Making a bootstrap see the offset charge of a Cooper-pair box with Josephson energy −2 cos φ − cos 2φ + cos 3φ

An island has H = 4(n − g)² + V in units of e²/2C, with V = −2 cos φ − cos 2φ + cos 3φ and offset charge g = 0.1. The phase has period 2π, and n = −i d/dφ counts Cooper pairs, with no cut-off. Bound the ground energy E₀.

Bounds, including those on ε and the shift, are rounded outwards (lower ones down, upper ones up). Gaps and percentages come from the printed numbers.

The charging energy is 4n² − 0.8n + 0.04. With u = exp(iφ), n − g has the same commutators as n, so squares alone can't prove more than the ground energy at g = 0. But charges are integers, which makes P = n(n − 1) nonnegative.

The bound that ignores the offset is min ε, where ε is the local energy of any exp F at g = 0. Take
  F = 0.47 cos φ + 0.02 cos 2φ − 0.02 cos 3φ
  ∂F = −0.47 sin φ − 0.04 sin 2φ + 0.06 sin 3φ
  ε = −0.4522 − 0.1856 cos φ − 0.1254 cos 2φ + 0.3552 cos 3φ − 0.1096 cos 4φ − 0.0096 cos 5φ + 0.0072 cos 6φ
A sum of squares proves ε ≥ −0.85, so E₀ ≥ −0.85. On the charge states −1, 0, 1, 2,
  H = [4.84, −1, −0.5, 0.5; −1, 0.04, −1, −0.5; −0.5, −1, 3.24, −1; 0.5, −0.5, −1, 14.44],
and the vector (0.21, 1, 0.31, 0.05) gives E₀ ≤ −0.502.

Level L imposes ⟨O†O⟩ ≥ 0 on products of up to L of V's exponentials, or up to L − 1 and one charge, and ⟨O†PO⟩ ≥ 0 on products of up to L − 1. The duals are checked exactly. The gap is the distance to the best upper bound, relative to the shift E₀(g) − E₀(0) ≈ 0.0239.

L | free moments | lower bound without P | with P | gap | seconds
1 | 11 | −0.661 | −0.661 | 5.7 | 0.02
2 | 29 | −0.54796 | −0.52434 | 0.016 | 0.06
3 | 47 | −0.54789013 | −0.52395519 | 1.1×10⁻⁵ | 0.2
4 | 65 | −0.547890120 | −0.523954922 | 4.2×10⁻⁸ | 0.5

A trial state with |n| ≤ 30 gives E₀ ≤ −0.523954921. At g = 0, the last bound without P and a similar trial state put E₀(0) in [−0.547890120, −0.547890119], so the shift lies in [0.023935197, 0.023935199]. At level 2 the heaviest term with P is about 0.67 O†PO, with O ≈ 1 − 0.2u⁻¹, rounded to tenths and without any smaller terms.

kept at level 2 (selected cases) | lower bound | part of the full gain
no P | −0.54796 | 0%
only ⟨P⟩ ≥ 0 | −0.54796 | 0%
everything | −0.52434 | 100%

The last optimum without P has ⟨n⟩ = g and ⟨n(n − 1)⟩ = 0.033, so ⟨P⟩ ≥ 0 by itself doesn't exclude it.

As the offset varies:

g | E₀, from level 2 and a trial state
0.2 | [−0.45760, −0.45681]
0.3 | [−0.36322, −0.36257]
0.4 | [−0.27446, −0.27368]
0.5 | [−0.23630, −0.23566]